A particle in a polyiamond of 46 triangles

·· ·· ·· ·· ·· ·· ·· ▲A ·· ·· ··
·· ·· ▲B ▼C ▲D ▼E ▲F ▼G ▲H ·· ··
▼I ▲J ▼K ▲L ▼M ▲N ▼O ▲P ▼Q ▲R ▼S
▲T ▼U ▲V ▼W ▲X ▼Y ▲Z ▼a ▲b ▼c ▲d
▼e ▲f ▼g ▲h ▼i ▲j ▼k ▲l ▼m ▲n ▼o
·· ▼p ·· ▼q ·· ▼r ▲s ▼t ·· ·· ··

These equilateral triangles of side 1 are joined along their common edges. Bound the lowest eigenvalue λ₁ of the continuum −∇² with hard walls. How fast do the bounds converge?

Bounds are rounded outwards (lower ones down, upper ones up), and the tabulated levels μ are rounded down. Gaps and errors come from the printed numbers.

The area is 23√3/2, so Faber–Krahn gives λ₁ ≥ 0.9121. Along the three lattice directions, chord lengths ℓ are at most (6, 5, 5) in L, M, N, W, X, Y and i; (6, 5, 4) in K, O, V, Z, g, h, j, k and l; (5, 5, 4) in D. Each chord costs at least π²/ℓ², |∇ψ|² is 2/3 of the three squared derivatives' sum, and no triangle, listed or not, has a smaller Σ1/ℓ² than the first, so λ₁ ≥ (2π²/3)(1/36 + 1/25 + 1/25) ≥ 0.7091.

Crouzeix–Raviart functions are linear on each triangle and match only at edge midpoints. Their lowest level μ obeys μu = 16u − 4s, where s sums u over the other edges of an edge's two triangles. By Collatz–Wielandt, the largest s/u for any positive u on the 58 inner edges bounds μ from below:

edge | u | s | s/u ≤
AG | 17 | 38 + 24 = 62 | 3.648
BC | 16 | 31 + 29 = 60 | 3.750
BK | 31 | 16 + 40 + 60 = 116 | 3.742
CD | 29 | 16 + 33 + 59 = 108 | 3.725
DE | 33 | 29 + 59 + 36 = 124 | 3.758
DM | 59 | 29 + 33 + 75 + 84 = 221 | 3.746
EF | 36 | 33 + 38 + 63 = 134 | 3.723
FG | 38 | 17 + 36 + 63 + 24 = 140 | 3.685
FO | 63 | 36 + 38 + 85 + 77 = 236 | 3.747
GH | 24 | 17 + 38 + 34 = 89 | 3.709
HQ | 34 | 24 + 62 + 41 = 127 | 3.736
IJ | 21 | 40 + 37 = 77 | 3.667
JK | 40 | 31 + 21 + 37 + 60 = 149 | 3.725
JU | 37 | 21 + 40 + 27 + 51 = 139 | 3.757
KL | 60 | 31 + 40 + 75 + 78 = 224 | 3.734
LM | 75 | 59 + 60 + 78 + 84 = 281 | 3.747
LW | 78 | 60 + 75 + 72 + 87 = 294 | 3.770
MN | 84 | 59 + 75 + 85 + 96 = 315 | 3.750
NO | 85 | 63 + 84 + 96 + 77 = 320 | 3.765
NY | 96 | 84 + 85 + 96 + 97 = 362 | 3.771
OP | 77 | 63 + 85 + 62 + 80 = 290 | 3.767
PQ | 62 | 34 + 77 + 80 + 41 = 232 | 3.742
Pa | 80 | 77 + 62 + 89 + 73 = 301 | 3.763
QR | 41 | 34 + 62 + 21 + 37 = 154 | 3.757
RS | 21 | 41 + 37 = 78 | 3.715
Rc | 37 | 41 + 21 + 51 + 26 = 139 | 3.757
TU | 27 | 37 + 12 + 51 = 100 | 3.704
Te | 12 | 27 + 17 = 44 | 3.667
UV | 51 | 37 + 27 + 72 + 55 = 191 | 3.746
VW | 72 | 78 + 51 + 55 + 87 = 271 | 3.764
Vg | 55 | 51 + 72 + 36 + 48 = 207 | 3.764
WX | 87 | 78 + 72 + 96 + 82 = 328 | 3.771
XY | 96 | 96 + 87 + 82 + 97 = 362 | 3.771
Xi | 82 | 87 + 96 + 60 + 66 = 309 | 3.769
YZ | 97 | 96 + 96 + 89 + 84 = 365 | 3.763
Za | 89 | 80 + 97 + 84 + 73 = 334 | 3.753
Zk | 84 | 97 + 89 + 67 + 62 = 315 | 3.750
ab | 73 | 80 + 89 + 51 + 54 = 274 | 3.754
bc | 51 | 37 + 73 + 54 + 26 = 190 | 3.726
bm | 54 | 73 + 51 + 48 + 30 = 202 | 3.741
cd | 26 | 37 + 51 + 10 = 98 | 3.770
do | 10 | 26 + 11 = 37 | 3.700
ef | 17 | 12 + 36 + 15 = 63 | 3.706
fg | 36 | 55 + 17 + 15 + 48 = 135 | 3.750
fp | 15 | 17 + 36 = 53 | 3.534
gh | 48 | 55 + 36 + 60 + 29 = 180 | 3.750
hi | 60 | 82 + 48 + 29 + 66 = 225 | 3.750
hq | 29 | 48 + 60 = 108 | 3.725
ij | 66 | 82 + 60 + 67 + 39 = 248 | 3.758
jk | 67 | 84 + 66 + 39 + 62 = 251 | 3.747
jr | 39 | 66 + 67 + 14 = 147 | 3.770
kl | 62 | 84 + 67 + 48 + 33 = 232 | 3.742
lm | 48 | 54 + 62 + 33 + 30 = 179 | 3.730
lt | 33 | 62 + 48 + 13 = 123 | 3.728
mn | 30 | 54 + 48 + 11 = 113 | 3.767
no | 11 | 10 + 30 = 40 | 3.637
rs | 14 | 39 + 13 = 52 | 3.715
st | 13 | 33 + 14 = 47 | 3.616

So μ ≥ 16 − 4×181/48 = 11/12, from NY and XY. Liu's bound 1/λ₁ ≤ 1/μ + (0.1893h)² allows for what such functions miss on triangles of side h. With h = 1 it gives λ₁ ≥ 0.8875. From above, take a continuous piecewise linear ψ with these values on the lattice with h = 1/2, where dots lie on the wall:

                                 ·
                               ·   ·
             ·   ·   ·   ·   ·   2   ·
           ·   4   6   7   7   7   4   ·
 ·   ·   ·   6  10  12  13  13  10   6   ·   ·   ·
   ·   2   6  11  15  17  18  16  12   7   2   ·
     ·   6  11  15  19  20  19  16  12   6   ·
   ·   4   9  13  17  19  20  18  14   9   4   ·
 ·   2   6   9  12  15  17  16  14  10   6   2   ·
   ·   2   4   7   8  10  12  11   8   5   2   ·
     ·   1   ·   3   ·   6   7   5   ·   ·   ·
       ·   ·   ·   ·   ·   3   3   ·
         ·       ·       ·   ·   ·

With Σψ² = 8398 and Σψψ′ = 23403 over neighbouring pairs, λ₁ ≤ 32(25194 − 23403)/(25194 + 23403) ≤ 1.180. On finer meshes, the same two methods give:

h | edges | μ | lower | upper | gap/upper | time
1/2 | 254 | 1.0608 | 1.0508 | 1.1683 | 10% | 40 ms
1/4 | 1060 | 1.089635 | 1.08698 | 1.12895 | 3.7% | 40 ms
1/8 | 4328 | 1.10059 | 1.09991 | 1.11553 | 1.4% | 0.2 s
1/16 | 17488 | 1.104841 | 1.104670 | 1.110685 | 0.54% | 1.7 s (also bounding λ₂ to λ₅)

Given λ₂ ≥ 2.31 from the last mesh, Lehmann–Goerisch with 3769 quartic functions narrows this to 1.107651 ≤ λ₁ ≤ 1.107677.

Against λ₁ ≈ 1.107664, halving h divides the lower bound's error by 2.75, 2.67 and 2.59 in turn, and the upper bound's by 2.85, 2.71 and 2.60. The widest corners are 300°, where ψ grows as r^(3/5), so the factor should tend to 2^(6/5) = 2.30 rather than 4.